Ground state of 7 particles with the Yukawa repulsion exp(−2r)/r on an open cylinder

7 identical classical particles lie on the cylinder ρ = 1, 0 ≤ z ≤ 1 (ρ is the distance from the z axis). Each of the 21 pairs adds v = exp(−2r)/r, with r the straight-line distance. Enclose the lowest energy E₀ over all configurations.

Bounds are rounded outwards (lower ones down, upper ones up). Gaps come from the printed bounds.

The tangent in r² at r = 1.71 gives v ≥ 0.061407 − 0.014459r² (rounded outwards). All points lie in a ball of squared radius 1.25, so Σ_pairs r² ≤ 61.25, and E₀ ≥ 0.403. A regular 7-gon at ρ = 1 has the distances 0.868, 1.564, 1.95. Unrounded, they give v = 0.2032, 0.02803, 0.01038, so E₀ ≤ 1.70.

The best of 600 numerical descents (point group Cs), with its particles grouped by place on the meridian, and with distances and energies from the unrounded positions:
particles | ρ | z | azimuths φ (°) | nearest r | Σv within
3 | 1 | 0 | 114 217 321 | 1.21 to 1.3 | 0.066
4 | 1 | 1 | 0 74 168 266 | 1.21 to 1.3 | 0.199
Pairs between rows add 0.406. The total, verified and rounded up, gives E₀ ≤ 0.671.

Let K(x, x′) = Σ_m K_m(s, s′) cos m(φ − φ′), s being the place on the meridian. If each K_m is a positive semidefinite form in a few functions of s, then Σ_ij K, with i = j included, is a sum of squares. Subtracting it and sharing the one-body terms among the pairs gives E₀ ≥ 21 min [v − 2K(x, x′) + W(x) + W(x′)] with W = −K(x, x)/6. With functions adapted to the trial configuration above, a semidefinite program picks K at sampled positions, and the minimum is then bounded rigorously on small cells that cover all positions. Its dual, the relaxed optimum, is a pair distribution that no configuration need have. The table gives its (uncertified) particle count and mean z in zones cut midway between the rows above. Gaps are relative to 7a|v′(a)| = 1.76, with a = 1.21 the median nearest distance.
functions for m = 0, 1, … | relaxed optimum | lower bound | gap | seconds
3 1 | 3.54 at ≈0, 3.46 at 1 | 0.402 | 15% | 6.2
3 2 1 1 | 3.54 at ≈0, 3.46 at 1 | 0.597 | 4.2% | 6.1
4 3 2 2 1 1 | 3.5 at ≈0, 3.5 at 1 | 0.621 | 2.8% | 6.5
5 4 3 3 3 2 2 1 | 3.5 at ≈0, 3.5 at 1 | 0.624 | 2.7% | 5.3
6 5 5 5 5 4 4 3 3 2 1 | 3.5 at ≈0, 3.5 at 1 | 0.626 | 2.6% | 6.9

A harmonic costs nothing on a thin ring where its own sum vanishes. On the trial's largest row, the unrounded angles give Σ_ij cos m(φ − φ′) = 0.08, 0.07, 0.92, 13.11, 1.35, 0.41, 5.21, 6.64, 2.29, 0.42 for m = 1 to 10. Of the best kernel's gap of 0.045 (with shares from unrounded values), 81% is the trial's Σ_ij K, led by m = 1 (23%), m = 0 (22%), m = 2 (16%) and m = 3 (11%). Passing from sampled positions to whole cells loses under 1%, and the rest is pairs above the minimum.

The number n of particles with z < 0.5 is 3 in the trial and 3.5 in the best kernel's relaxed optimum. Once n is fixed, pairs with two, one or no particles there can have separate minima. For n = 3 a new kernel gives 3 × (−0.003648) + 12 × 0.036678 + 6 × 0.037075 ≥ 0.651. One more kernel is made for n = 0 to 2 together and one for n = 4 to 7 together (20 s in all), and each n takes the best bound from any kernel, the earlier ones included:
n | E, at least
0 | 0.990
1 | 0.892
2 | 0.769
3 | 0.651
4 | 0.652
5 | 0.732
6 to 7 | 0.773
Bounds above 0.671 rule out all but n = 3 and 4 for a ground state. In all, 0.651 ≤ E₀ ≤ 0.671, a gap of 1.1% against the tangent's 15%.